Choosing N-representability conditions beyond P, Q and G: 8 electrons in 8 orbitals of the cation [CH+]=N with its N–C–H3 angle at 160°

The cation CH₂N⁺ (SMILES [CH+]=N), with its N–C–H3 angle set to 160°. It lies in the xy plane. Bond lengths in Å: C–N 1.13; C–H3 1.07; N–H4 1.02. We keep 8 electrons in 8 localized RHF/6-31G* orbitals, and freeze the other 6. Filled in the mean field: 1 = σ(N–H4), 2 = σ(C–H3), 3 = π(C–N), 4 = πz(C–N). Empty: 5 = π*(C–N), 6 = πz*(C–N), 7 = σ*(N–H4), 8 = σ*(C–H3).

H = Σ h_pq E_pq + ½ Σ (pq|rs)(E_pq E_rs − δ_qr E_ps), where E_pq = a_p†a_q + b_p†b_q, and a and b annihilate up and down electrons. Our bounds are for this finite model, defined by these rounded integrals, with h_pq = h_qp, (pq|rs) = (qp|rs) = (rs|pq) and all others zero. Repulsion integrals under 10 were replaced by their mean field. All energies are in millihartree.
h11 = −4369, h22 = −3746, h33 = −4090, h44 = −4097, h55 = −3660, h66 = −3652, h77 = −2969, h88 = −2633, h12 = 33, h13 = −7, h17 = −563, h18 = −15, h23 = −15, h25 = −18, h27 = −12, h28 = −412, h35 = 254, h46 = 248, h57 = −9, h58 = 32, h78 = −16
(11|11) = 793, (11|22) = 239, (11|33) = 486, (11|44) = 490, (11|55) = 443, (11|66) = 438, (11|77) = 682, (11|88) = 221, (22|22) = 721, (22|33) = 372, (22|44) = 370, (22|55) = 458, (22|66) = 462, (22|77) = 209, (22|88) = 660, (33|33) = 563, (33|44) = 518, (33|55) = 531, (33|66) = 491, (33|77) = 409, (33|88) = 338, (44|44) = 567, (44|55) = 493, (44|66) = 528, (44|77) = 412, (44|88) = 336, (55|55) = 556, (55|66) = 509, (55|77) = 372, (55|88) = 411, (66|66) = 553, (66|77) = 368, (66|88) = 415, (77|77) = 692, (77|88) = 193, (88|88) = 687
(13|13) = 32, (14|14) = 33, (15|15) = 35, (16|16) = 34, (17|17) = 161, (23|23) = 15, (24|24) = 14, (25|25) = 44, (26|26) = 45, (28|28) = 154, (34|34) = 24, (35|35) = 152, (36|36) = 15, (37|37) = 14, (45|45) = 15, (46|46) = 148, (47|47) = 15, (56|56) = 22, (57|57) = 15, (58|58) = 22, (67|67) = 15, (68|68) = 23
(11|17) = 80, (11|18) = 15, (11|28) = 37, (11|35) = −160, (11|46) = −159, (11|58) = 10, (22|17) = 37, (22|25) = 18, (22|27) = 12, (22|28) = 35, (22|35) = 114, (22|46) = 114, (33|17) = 111, (33|28) = 76, (33|35) = −60, (33|46) = −51, (33|58) = 10, (44|17) = 112, (44|28) = 76, (44|35) = −55, (44|46) = −63, (44|58) = 11, (55|17) = 100, (55|28) = 99, (66|17) = 99, (66|28) = 99, (77|17) = −18, (77|18) = 13, (77|28) = 29, (77|35) = −130, (77|46) = −129, (88|17) = 32, (88|25) = 15, (88|27) = 11, (88|28) = −38, (88|35) = 100, (88|46) = 101
(13|15) = −31, (13|37) = 19, (13|57) = −19, (14|16) = −30, (14|47) = 19, (14|67) = −19, (15|25) = −10, (15|37) = −18, (15|57) = 20, (16|26) = −10, (16|47) = −18, (16|67) = 20, (17|28) = 10, (17|35) = −51, (17|46) = −51, (23|25) = 24, (23|58) = 16, (24|26) = 23, (24|68) = 16, (25|38) = 16, (25|58) = 27, (26|48) = 16, (26|68) = 29, (28|35) = 35, (28|46) = 34, (34|56) = 19, (35|46) = 120, (36|45) = 15, (37|57) = −14, (38|58) = 13, (47|67) = −14, (48|68) = 13

How cheaply can we bound the energy E of the lowest singlet to within 0.5? The variational 2-RDM (two-electron reduced density matrix) lower bound, or bootstrap, is a semidefinite program. Its unknowns are the one- and two-body moments (expectation values), and it minimizes ⟨H⟩ under conditions that the true state meets. The moments that it finds, the minimizer, need not be those of any state. They can be taken real, and averaged over spin rotations and the changes of orbitals' signs that leave H unchanged. We start with the sum rules ⟨N⟩ = 8, ⟨E_pq N⟩ = 8⟨E_pq⟩ and ⟨S²⟩ = 0, and with ⟨O†O⟩ ≥ 0 for every O that removes two electrons (the P condition), adds two (Q) or moves one (G). At each step we try further conditions, going on to larger ones, up to a limit, if none gains much. We shortlist them by their results, and from that list keep the cheapest that meets the target, or else the cheapest that gains at least three quarters as much as the best.

For orbital 1, say, α1 = a1†a1, β1 = b1†b1, α1′ = 1 − α1, n1 = E11, m1 = 2 − n1, S1 is its spin, and z1, s1 and d1 project on zero, single and double occupation. A configuration lists the number of electrons in each orbital. The upper bound comes from a trial state, here the lowest singlet eigenvector, at −20410.11. Its main configurations, with their weights rounded down, are 22220000 92.1%, 22111100 2.1%, 22022000 1.6%, 22200200 1.5%, 20220002 0.59%, 02220020 0.55%. Numbers are computed in floating point unless they are called proved. Proved bounds are rounded outwards. Unproved energies and gains can be off by 1 in their last digit, as we round them so that they add up. Working uses the printed numbers, an expectation value given without working uses the unrounded moments, and a 0 may be a small number rounded.

Step 1. P, Q and G give −20423.95, which leaves a gap of 13.84. We show a few of the moments, rounded, in units of 10⁻⁴. We mostly pick ones that differ a lot from the trial state's, or that a test below depends on.
moment | meaning | trial state | minimizer
z2 | σ(C–H3) empty | 78 | 115
m1m2 | holes in σ(N–H4) times holes in σ(C–H3) | 6 | 214
m2n6 | holes in σ(C–H3) times electrons in πz*(C–N) | 53 | 242
m2n7 | holes in σ(C–H3) times electrons in σ*(N–H4) | 4 | 207
m2n8 | holes in σ(C–H3) times electrons in σ*(C–H3) | 293 | 425
S2·S3 | spin correlation of σ(C–H3) and π(C–N) | −12 | −22
E53E64 | electrons from π(C–N) to π*(C–N) and from πz(C–N) to πz*(C–N) | −2781 | −3200
Against the trial state, the minimizer changes the terms of H that move no electrons by +16.5. Among the others, it saves most on moving two electrons from π(C–N) and πz(C–N) to π*(C–N) and πz*(C–N) (−9.8), then a pair from σ(N–H4) to σ*(N–H4) (−4.0), then a pair from σ(C–H3) to σ*(C–H3) (−3.4).
With K = n5 + n6 + n7 + n8 electrons excited, ⟨K(K − 1)⟩/⟨K⟩ would be 1 for double excitations alone. It is 1.13 in the trial state and 1.92 in the minimizer, whose excitations come in larger bunches.

Erdahl's T1 condition is ⟨O†O + OO†⟩ ≥ 0 for any sum O of products of three annihilators. The three-body terms cancel. T2 is like T1, but for products of a creator followed by two annihilators. The negative eigenvalues of the whole T1 matrix, over spin orbitals, add up to −2794 in those units, with most weight on products of the orbitals 268 (8%), 258 (7%), 147 (5%) and 137 (4%). Those of T2 add up to −14256, led by 4†28 (2%), 3†28 (2%), 6†17 (2%) and 5†17 (2%).

To find the numbered tests, we scan thousands of simple inequalities at the minimizer, and pick a few that it breaks, favouring short ones with a large estimated gain. For contrast, we sometimes add one that it meets.

(1) The spin of σ(C–H3) can't pair fully with π(C–N) and πz(C–N) at once. They have spin j ≤ 1, and its product with a spin ½ is at least −(j + 1)/2. So S2·(S3 + S4) ≥ −s2.
⟨s2 + S2·S3 + S2·S4⟩ = 15 + (−22) + (−19) = −26, which is impossible. The trial state gives 11.9. Mixing in 26/37.9 ≈ 69% of the trial state would repair it, so alone it can close at most that much of the gap.

(2) X = β6 + β8 − α2′ takes integer values, so X(X − 1) ≥ 0.
⟨½X(X − 1)⟩ = ⟨α2′ − α2′β6 − α2′β8 + β6β8⟩ = 123 − 66 − 106 + 23 = −26, which is impossible. The trial state gives 12.6. So alone it can close at most 26/38.6 ≈ 67% of the gap.

Braces limit O to some orbitals. Three sets in braces give the orbitals for each of O's three factors. Doublet or quartet limits O to that spin. We can ask that a few orbitals have a positive reduced density matrix, with only the electron numbers and spins that the other orbitals can complete. Its higher moments are new unknowns, shared with any other condition on those orbitals.
A condition's cost is its number of Lagrange multipliers: one for an equation or inequality, and r(r + 1)/2 for each spin block with r rows, which makes 6304 for P, Q and G. Its least eigenvalue is that of its matrix at the current minimizer, in the moments' units, with a row for each distinct product of operators. Its gain is the rise in the bound when we add it and solve again. A density matrix has a row for each allowed state. Higher moments are chosen to make the least eigenvalue as large as possible, even where kept conditions share them.
To search for good orbitals for a type of condition, we estimate the gains of many choices, solve with up to three of the most promising, and list the best. Other candidates may just take the orbitals of a numbered test. In all we solve with 11 conditions, and list 7.
condition | cost | least eigenvalue | gain
(2) alone | 1 | – | 0.14
(1) alone | 1 | – | 0.17
(2) for every choice of orbitals | 168 | – | 0.39
doublet T1 on {6,8}{2,3,4}{5,6,8} | 300 | −43 | 0.96
T2 on {2,4,8} | 423 | −36 | 0.22
T2 on {2,4,8}†{6,8}{2,4,8} | 681 | −33 | 0.97
density matrix of {2,3,5,8} | 945 | −1.1 | 2.11
We keep the density matrix of {2,3,5,8}, and the gap falls to 11.73.

Step 2.
moment | meaning | trial state | minimizer
z1 | σ(N–H4) empty | 64 | 104
m2m4 | holes in σ(C–H3) times holes in πz(C–N) | 26 | 260
m2n6 | holes in σ(C–H3) times electrons in πz*(C–N) | 53 | 289
S2·S6 | spin correlation of σ(C–H3) and πz*(C–N) | 1 | 26
E53E64 | electrons from π(C–N) to π*(C–N) and from πz(C–N) to πz*(C–N) | −2781 | −3084
⟨K(K − 1)⟩/⟨K⟩ is 1.85, against 1.13 in the trial state.

The negative eigenvalues of T1 add up to −2627, led by 268 (9%), 147 (5%), 345 (5%) and 137 (4%). Those of T2 add up to −13565, led by 4†28 (2%), 4†26 (2%), 6†17 (2%) and 6†46 (2%).

(3) X = β6 + α8 − α2′ takes integer values, so X(X − 1) ≥ 0.
⟨½X(X − 1)⟩ = ⟨α2′ − α2′β6 − α2′α8 + β6α8⟩ = 119 − 81 − 95 + 34 = −23, which is impossible. The trial state gives 17.3. So alone it can close at most 23/40.3 ≈ 57% of the gap.

(4) This tests the amplitude for moving two electrons from σ(N–H4) and π*(C–N) to π(C–N) and σ*(N–H4) with the T2 operators u = b1†a1a7 and v = b3†a1a5, writing (u,v) for ⟨u†v + vu†⟩.
(u,u) = ⟨α1β1′α7 + α1′β1α7′⟩ = ⟨α1′ − α1′β1′ − α1′α7 + β1′α7⟩ = 108 − 104 − 103 + 96 = −3, which is already impossible
(v,v) = ⟨α1β3′α5 + α1′β3α5′⟩ = ⟨α1′ − α1′β3′ − α1′α5 + β3′α5⟩ = 108 − 31 − 46 + 245 = 276
(u,v) = ⟨−a7†b3†b1a5⟩ = −66
For O = 6u + v, (O,O) = 36(−3) + 276 + 12(−66) = −624, which is impossible. The trial state gives 259.

(5) W = S2·S4 − 3 S2·S6 vanishes unless σ(C–H3) has an unpaired electron. If only orbital 4 has one too, W ≥ −¾, and if only 6 has, W ≥ −¾. If both have, W is −½ in the quartet and ½ ± ½√13 in the doublets. So, rounding down, W ≥ −(11/8) s2.
⟨(11/8) s2 + S2·S4 − 3 S2·S6⟩ = (11/8)(30) + (−30) − 3(26) ≈ −67, which is impossible. The trial state gives 35. So alone it can close at most 67/102 ≈ 66% of the gap.

T2′ extends T2 by letting each of its two squares add its own single annihilators, on any of the same orbitals, to O.
We solve with 28 conditions, and list 12. From a long list like this one we also drop some at random, but never the best of all.
condition | cost | least eigenvalue | gain
(5) alone | 1 | – | 0.11
(3) alone | 1 | – | 0.15
(4) with any coefficients | 3 | −18 | 0.48
density matrix of {2,4,8} | 105 | −3.7 | 0.66
quartet T2 on {2,4,6,8} | 300 | −46 | 0.96
(5) for every choice of orbitals | 336 | – | 0.17
T2′ on {2,4,8} | 606 | −44 | 0.44
T2 on {2,4,8}†{6,8}{2,4,8} | 681 | −42 | 0.78
density matrix of {1,4,6,7} | 945 | −1.0 | 1.81
doublet T1 on {4,6,7}{1,2,4,8}{1,2,4,8} | 990 | −56 | 1.67
T1 on {2,3,4,5,6,8} | 2695 | −62 | 2.35
quartet T2 on {1,2,4,5,6}†{1,2,3,5,7}{2,3,5,6,7,8} | 5050 | −37 | 3.10
We keep T1 on {2,3,4,5,6,8}, and the gap falls to 9.38.

Step 3.
moment | meaning | trial state | minimizer
z1 | σ(N–H4) empty | 64 | 101
m1m2 | holes in σ(N–H4) times holes in σ(C–H3) | 6 | 250
m2n7 | holes in σ(C–H3) times electrons in σ*(N–H4) | 4 | 244
S1·S5 | spin correlation of σ(N–H4) and π*(C–N) | 4 | 17
E53E64 | electrons from π(C–N) to π*(C–N) and from πz(C–N) to πz*(C–N) | −2781 | −3080
⟨K(K − 1)⟩/⟨K⟩ is 1.62, against 1.13 in the trial state.

The negative eigenvalues of T1 add up to −1851, led by 278 (6%), 156 (6%), 135 (5%) and 167 (5%). Those of T2 add up to −9919, led by 5†27 (2%), 1†17 (2%), 2†15 (2%) and 7†17 (2%).

(6) The spin of π*(C–N) can couple to σ(N–H4) only while that holds one electron, and S1·S5 is −¾ in a singlet and ¼ in a triplet. So S1·S5 ≤ ¼ s1.
⟨¼ s1 − S1·S5⟩ = ¼(8) − 17 = −15, which is impossible. The trial state gives 7.7. So alone it can close at most 15/22.7 ≈ 66% of the gap.

(7) This tests the amplitude for moving two electrons from σ(N–H4) and π*(C–N) to π(C–N) and σ*(N–H4) with the T2 operators u = b1†a1a7, v = b3†a1a5 and w = b4†a1a6.
(u,u) = ⟨α1β1′α7 + α1′β1α7′⟩ = ⟨α1′ − α1′β1′ − α1′α7 + β1′α7⟩ = 105 − 101 − 99 + 94 = −1, which is already impossible
(v,v) = ⟨α1β3′α5 + α1′β3α5′⟩ = ⟨α1′ − α1′β3′ − α1′α5 + β3′α5⟩ = 105 − 28 − 48 + 227 = 256
(w,w) = ⟨α1β4′α6 + α1′β4α6′⟩ = ⟨α1′ − α1′β4′ − α1′α6 + β4′α6⟩ = 105 − 30 − 39 + 210 = 246
(u,v) = ⟨−a7†b3†b1a5⟩ = −68
(u,w) = ⟨−a7†b4†b1a6⟩ = −66
(v,w) = ⟨−a6†b3†b4a5⟩ = 82
For O = 7u + v + w, (O,O) = 49(−1) + 256 + 246 + 14(−68) + 14(−66) + 2(82) = −1259, which is impossible. The trial state gives 164.

(8) An orbital that is empty or doubly occupied acts as a spin ½ (Anderson's pseudospin), which adding a pair flips. W = ¼[(n1 − 1)(n2 − 1) + (E12² + E21²)] is a product of the pseudospins of σ(N–H4) and σ(C–H3). It is ¼ or −¾ if neither is singly occupied, and otherwise 0. So W ≤ ¼(1 − s2).
⟨¼(1 − s2) − W⟩ = ⟨¼ m1 + ½ z2 − ¼ m1m2 − ½ E21²⟩ = ¼(210) + ½(96) − ¼(250) − ½(18) = 29, so it holds. The trial state gives 74.

The Brillouin conditions are ⟨[H, E_pq]⟩ = 0, which holds in any eigenstate.
We solve with 12 conditions, and list 9.
condition | cost | least eigenvalue | gain
(8) alone | 1 | – | 0.00
(6) alone | 1 | – | 0.05
(7) with any coefficients | 6 | −27 | 1.11
density matrix of {1,5} | 15 | −7.7 | 0.05
Brillouin conditions | 28 | – | 0.05
T2 on {1,2,7} | 423 | −42 | 0.41
quartet T2 on {1,3,4,7,8}†{1,5,6,7}{3,5,6,7} | 1275 | −28 | 1.50
quartet T2 on {1,2,4,5,6}†{1,2,3,5,7}{2,3,5,6,7,8} | 5050 | −30 | 2.00
doublet T1 on {1,3,4,5,6}{2,3,4,6,7}{1,2,4,5,6,7} | 5886 | −47 | 3.41
We keep doublet T1 on {1,3,4,5,6}{2,3,4,6,7}{1,2,4,5,6,7}, and the gap falls to 5.97.

Step 4.
moment | meaning | trial state | minimizer
z1 | σ(N–H4) empty | 64 | 75
m1m2 | holes in σ(N–H4) times holes in σ(C–H3) | 6 | 216
m2n7 | holes in σ(C–H3) times electrons in σ*(N–H4) | 4 | 166
E31E75 | electrons from σ(N–H4) to π(C–N) and from π*(C–N) to σ*(N–H4) | 244 | 307
E53E64 | electrons from π(C–N) to π*(C–N) and from πz(C–N) to πz*(C–N) | −2781 | −3008
Against the trial state, the minimizer changes the terms of H that move no electrons by +9.4. Among the others, it saves most on moving two electrons from π(C–N) and πz(C–N) to π*(C–N) and πz*(C–N) (−4.9), then two electrons from σ(N–H4) and π(C–N) to π*(C–N) and σ*(N–H4) (−1.5), then a pair from π(C–N) to π*(C–N) (−1.5).
⟨K(K − 1)⟩/⟨K⟩ is 1.43, against 1.13 in the trial state.

The negative eigenvalues of T1 add up to −823, led by 278 (9%), 178 (6%), 158 (5%) and 135 (5%). Those of T2 add up to −4810, led by 1†17 (3%), 7†17 (2%), 2†28 (2%) and 2†18 (2%).

(9) This tests the amplitude for moving two electrons from σ(N–H4) and π*(C–N) to π(C–N) and σ*(N–H4) with the T2 operators u = b1†a1a7, v = b3†a1a5, w = b4†a1a6 and x = b8†a7a8.
(u,u) = ⟨α1β1′α7 + α1′β1α7′⟩ = ⟨α1′ − α1′β1′ − α1′α7 + β1′α7⟩ = 92 − 75 − 83 + 75 = 9
(v,v) = ⟨α1β3′α5 + α1′β3α5′⟩ = ⟨α1′ − α1′β3′ − α1′α5 + β3′α5⟩ = 92 − 23 − 25 + 217 = 261
(w,w) = ⟨α1β4′α6 + α1′β4α6′⟩ = ⟨α1′ − α1′β4′ − α1′α6 + β4′α6⟩ = 92 − 17 − 19 + 203 = 259
(x,x) = ⟨α7α8β8′ + α7′α8′β8⟩ = ⟨β8 + α7α8 − α7β8 − α8β8⟩ = 91 + 27 − 25 − 70 = 23
(u,v) = ⟨−a7†b3†b1a5⟩ = −61
(u,w) = ⟨−a7†b4†b1a6⟩ = −59
(u,x) = ⟨a1†b8†b1a8⟩ = −8
(v,w) = ⟨−a6†b3†b4a5⟩ = 82
(v,x) = 0
(w,x) = 0
For O = 6u + v + w + x, (O,O) = 36(9) + 261 + 259 + 23 + 12(−61) + 12(−59) + 12(−8) + 2(82) + 2(0) + 2(0) = −505, which is impossible. The trial state gives 167. So alone it can close at most 505/672 ≈ 75% of the gap.

(10) Let T = S1 + S2 + S4, the spin of σ(N–H4), σ(C–H3) and πz(C–N), and X = s4 − s1 − s2. If just 4 is singly occupied, X = 1 and a spin is left over, so T² ≥ ¾. Otherwise X ≤ 0. So T² ≥ ¾X.
⟨T² − ¾X⟩ = ⟨(3/2) s1 + (3/2) s2 + 2 S1·S2 + 2 S1·S4 + 2 S2·S4⟩ = (3/2)(34) + (3/2)(30) + 2(5) + 2(−24) + 2(−19) = 20, so it holds. The trial state gives 67.

A triangle inequality says that the probabilities of an occupation pattern on three spin orbitals and of its opposite have a nonnegative sum.
We solve with 15 conditions, and list 12.
condition | cost | least eigenvalue | gain
(9) alone | 1 | – | 0.36
(9) with any coefficients | 10 | −13 | 0.46
density matrix of {1,2,7,8} | 945 | −1.3 | 1.00
all triangle inequalities | 1120 | −8.4 | 0.05
T2 on {1,2,3,5,8}†{1,5}{1,7,8} | 1865 | −19 | 0.34
density matrices of {1,2,7,8} and {1,3,5,7} | 1890 | −1.3 | 1.50
quartet T2 on {1,2,4,5,6,7,8}†{1,4,6,7,8}{2,4,6,7,8} | 5565 | −18 | 0.54
T2 on {1,3,5,7,8}†{1,5,7}{1,2,3,7,8} | 10345 | −37 | 0.53
T2′ on {1,3,4,5,7} | 10455 | −20 | 0.49
quartet T2 on {1,4,5,6,7,8}†{1,3,4,5,6,7,8}{2,3,4,5,6,7,8} | 14196 | −23 | 1.29
all of T1 | 15792 | −31 | 1.37
T2 on {1,2,3,5,7,8}†{1,2,3,7}{1,5,7,8} | 17277 | −58 | 0.97
We keep the density matrices of {1,2,7,8} and {1,3,5,7}, and the gap falls to 4.47.

Step 5.
moment | meaning | trial state | minimizer
d6 | πz*(C–N) doubly occupied | 183 | 204
m3 | holes in π(C–N) | 641 | 702
n5 | electrons in π*(C–N) | 659 | 723
S1·S6 | spin correlation of σ(N–H4) and πz*(C–N) | 4 | 11
E53E64 | electrons from π(C–N) to π*(C–N) and from πz(C–N) to πz*(C–N) | −2781 | −2993

The negative eigenvalues of T1 add up to −113, led by 137 (6%), 246 (5%), 127 (5%) and 128 (5%). Those of T2 add up to −1151, led by 6†46 (5%), 4†46 (3%), 5†35 (3%) and 2†28 (3%).

(11) This tests the spins and occupations of π(C–N), πz(C–N) and πz*(C–N) with the T2 operators u = b1†a1a4, v = b2†a2a4, w = b6†a4a6 and x = b3†a3a4.
(u,u) = ⟨α1β1′α4 + α1′β1α4′⟩ = ⟨β1′ − α1′β1′ + α1′α4′ − β1′α4′⟩ = 93 − 69 + 8 − 23 = 9
(v,v) = ⟨α2β2′α4 + α2′β2α4′⟩ = ⟨β2′ − α2′β2′ + α2′α4′ − β2′α4′⟩ = 106 − 87 + 14 − 22 = 11
(w,w) = ⟨α4α6β6′ + α4′α6′β6⟩ = ⟨α6 − α4′α6 + α4′β6 − α6β6⟩ = 339 − 313 + 202 − 204 = 24
(x,x) = ⟨α3β3′α4 + α3′β3α4′⟩ = ⟨β3′ − α3′β3′ + α3′α4′ − β3′α4′⟩ = 351 − 205 + 44 − 92 = 98
(u,v) = ⟨−a1†b2†b1a2⟩ = −3
(u,w) = ⟨a1†b6†b1a6⟩ = −8
(u,x) = ⟨−a1†b3†b1a3⟩ = −12
(v,w) = ⟨a2†b6†b2a6⟩ = −3
(v,x) = ⟨−a2†b3†b2a3⟩ = −11
(w,x) = ⟨a3†b6†b3a6⟩ = −34
For O = 4u + 3v + 3w + 2x, (O,O) = 16(9) + 9(11) + 9(24) + 4(98) + 24(−3) + 24(−8) + 16(−12) + 18(−3) + 12(−11) + 12(−34) = −199, which is impossible. The trial state gives 194.

We solve with 7 conditions, and list 6.
condition | cost | least eigenvalue | gain
Brillouin conditions | 28 | – | 0.00
T2 on {1,2,3,6}†{4}{1,2,3,6} | 664 | −5.4 | 0.09
density matrix of {2,4,6,8} | 945 | −0.18 | 0.23
quartet T2 on {1,2,3,4,5,6,8} | 10878 | −10 | 0.67
all of T1 | 15792 | −5.7 | 0.52
T2 on {1,2,3,4,8}†{2,4,5,6,7}{1,3,4,5,6,8} | 39900 | −12 | 0.69
We keep quartet T2 on {1,2,3,4,5,6,8}, and the gap falls to 3.80.

Step 6.
moment | meaning | trial state | minimizer
m3 | holes in π(C–N) | 641 | 698
n5 | electrons in π*(C–N) | 659 | 715
n6 | electrons in πz*(C–N) | 626 | 674
E53² | a pair from π(C–N) to π*(C–N) | −2617 | −2717
E53E64 | electrons from π(C–N) to π*(C–N) and from πz(C–N) to πz*(C–N) | −2781 | −3008

The negative eigenvalues of T1 add up to −70, led by 137 (8%), 128 (6%), 335 (5%) and 157 (5%). Those of T2 add up to −591, led by 6†46 (6%), 5†35 (4%), 1†17 (3%) and 4†46 (3%).

We solve with 6 conditions, and list 5.
condition | cost | least eigenvalue | gain
density matrix of {1,4,6,7} | 945 | −0.13 | 0.13
all triangle inequalities | 1120 | 4.8 | 0.00
doublet T1 | 14196 | −4.4 | 0.22
quartet T2 | 25200 | −5.4 | 0.35
T2 on {1,2,3,4,8}†{2,4,5,6,7}{1,3,4,5,6,8} | 39900 | −2.0 | 0.07
The last addition has cut the gain of T2 on {1,2,3,4,8}†{2,4,5,6,7}{1,3,4,5,6,8} from 0.69 to 0.07. We keep quartet T2, and the gap falls to 3.45.

Step 7.
moment | meaning | trial state | minimizer
m3 | holes in π(C–N) | 641 | 699
n5 | electrons in π*(C–N) | 659 | 716
n6 | electrons in πz*(C–N) | 626 | 681
E53² | a pair from π(C–N) to π*(C–N) | −2617 | −2722
E53E64 | electrons from π(C–N) to π*(C–N) and from πz(C–N) to πz*(C–N) | −2781 | −2991
Against the trial state, the minimizer changes the terms of H that move no electrons by +7.0. Among the others, it saves most on moving two electrons from π(C–N) and πz(C–N) to π*(C–N) and πz*(C–N) (−4.7), then a pair from π(C–N) to π*(C–N) (−1.6), then a pair from πz(C–N) to πz*(C–N) (−1.4).

The negative eigenvalues of T2 add up to −323, led by 6†46 (6%), 5†35 (6%), 6†45 (3%) and 5†36 (3%).

Three-positivity is ⟨O†O⟩ ≥ 0 for every O with terms of degree one and three, with the three-body moments as new unknowns.
We solve with 5 conditions, and list 4.
condition | cost | least eigenvalue | gain
Brillouin conditions | 28 | – | 0.00
density matrix of {3,4,5,6} | 945 | −0.08 | 0.16
three-positivity on {1,2,5,6,8} | 21330 | −0.89 | 0.11
T2 on {2,3,4,5,6,8} | 27531 | −4.7 | 0.10
We keep the density matrix of {3,4,5,6}, and the gap falls to 3.29.

We stop here, as the program now has too many unknowns.

These seven additions cost 48439, and fall short of the target. Leaving out each addition in turn would lose 0.05, 0.25, 0.24, 0.33, 0.00, 0.35 and 0.16. For comparison, P, Q and G would leave 4.81 with all of T1 at a cost of 15792, or 0.94 with all of T2′ at a cost of 164856.

For the conditions that we kept, the Lagrange multipliers write H as a constant plus terms with nonnegative expectation values (a sum-of-squares certificate, too long to print). Rounding them and the trial state, checking in exact arithmetic and rounding the result outwards proves −20413.41 ≤ E ≤ −20410.11.
Evaluating the certificate in the trial state shows where the remaining gap is, rounded so as to add up: 0.09 in P, 0.13 in Q, 1.62 in G, 0.07 in the density matrix of {2,3,5,8}, 0.06 in T1 on {2,3,4,5,6,8}, 0.16 in doublet T1 on {1,3,4,5,6}{2,3,4,6,7}{1,2,4,5,6,7}, 0.17 in the density matrices of {1,2,7,8} and {1,3,5,7}, 0.46 in quartet T2 and 0.53 in the density matrix of {3,4,5,6}. The other condition has under 0.01.